Temple and Schur bounds for V₄ as an open chain of 4

All 4 sites are V⁴⁺ (s = 1/2). H = Σ J Sᵢ·Sⱼ over 3 bonds (model values, cm⁻¹):
J = 110 on 1–2
J = 100 on 2–3
J = 70 on 3–4
Bound E(S), the lowest energy of total spin S, and find the ground state's spin.

Bounds are rounded outwards (lower ones down, upper ones up), and the squared elements w and the terms of Schur's sum are rounded up. Errors and differences come from the printed numbers.

With S(…) summing spins, H is H₀ = 100 S(1,3)·S₂ plus V = 10 S₁·S₂ + 70 S₃·S₄. If S(1,3) and S(1,2,3) have spins a and b, H₀ has Kambe's levels ε = −50 a(a+1) + 50 b(b+1) − 37.5. Piece by piece,
  10 S₁·S₂ ≥ −10×(1/2)×(1/2 + 1) = −7.5
  70 S₃·S₄ ≥ −70×(1/2)×(1/2 + 1) = −52.5
So V ≥ −7.5 − 52.5 = −60.

By Weyl, a sector's nth level is at least its nth ε − 60; ρ is this bound for n = 2. Its first Kambe state has ⟨H⟩ = η ≥ E, where each bond of V adds J × projection factors × the dot product of the groups it joins. V's squared elements w to other states follow from 6j symbols, and only nonzero ones are listed. Temple gives E ≥ η − Σw/(ρ − η) if η < ρ. The Schur complement gives E ≥ L if L < ρ and Σ w/(ε − 60 − L) ≤ η − L.

S = 1, 3 multiplets: (a, b) = (1, 1/2) at ε = −100, (0, 1/2) at 0, (1, 3/2) at 50.
  η = −100 + 10×(1/2)×(−1) + 70×(2/3)×(1/4) = −280/3, between −93.334 and −93.333, and ρ = −60.
  To (0, 1/2) at 0: w = (3×10 − 70)²×1/48 < 33.34
  To (1, 3/2) at 50: w = 70²×1/18 < 272.3
  Temple: E ≥ −93.334 − 305.64/33.333 ≥ −102.51.
  Schur: L = −97.35 works, as 33.34/37.35 + 272.3/87.35 ≤ 0.893 + 3.118 = 4.011 ≤ 4.016.

S = 0, 2 multiplets: (a, b) = (1, 1/2) at ε = −100, (0, 1/2) at 0.
  η = −100 + 10×(1/2)×(−1) + 70×(2/3)×(−3/4) = −140, and ρ = −60.
  To (0, 1/2) at 0: w = (10 + 70)²×3/16 = 1200
  Temple: E ≥ −140 − 1200/80 ≥ −155.00.
  Schur: L = −152.92 works, as 1200/92.92 ≤ 12.915 ≤ 12.92.

Diagonalization certifies −96.651 ≤ E(1) ≤ −96.650. Errors from that upper end, relative to η − E ≈ −93.333 + 96.65 = 3.317, with Schur and Ritz keeping the lowest Kambe states exactly:
  Weyl: ≥ −160 (1910%)
  Temple: ≥ −102.51 (177%)
  1 state: ≥ −97.35 (21%), ≤ −93.333 (100%)
  2 states: ≥ −97.84 (36%), ≤ −93.68 (90%)
Schur's bound holds at every size, but need not rise with it.
With the true second level, about −16.71, in place of ρ, Temple's formula would give −93.333 − 305.64/76.623 ≈ −97.32, an error of 20%.

For other spins Weyl gives E(2) ≥ −10 from (1, 3/2). So S = 0 is lowest, by between −96.651 + 140 = 43.349 and −96.65 + 152.92 = 56.27 cm⁻¹.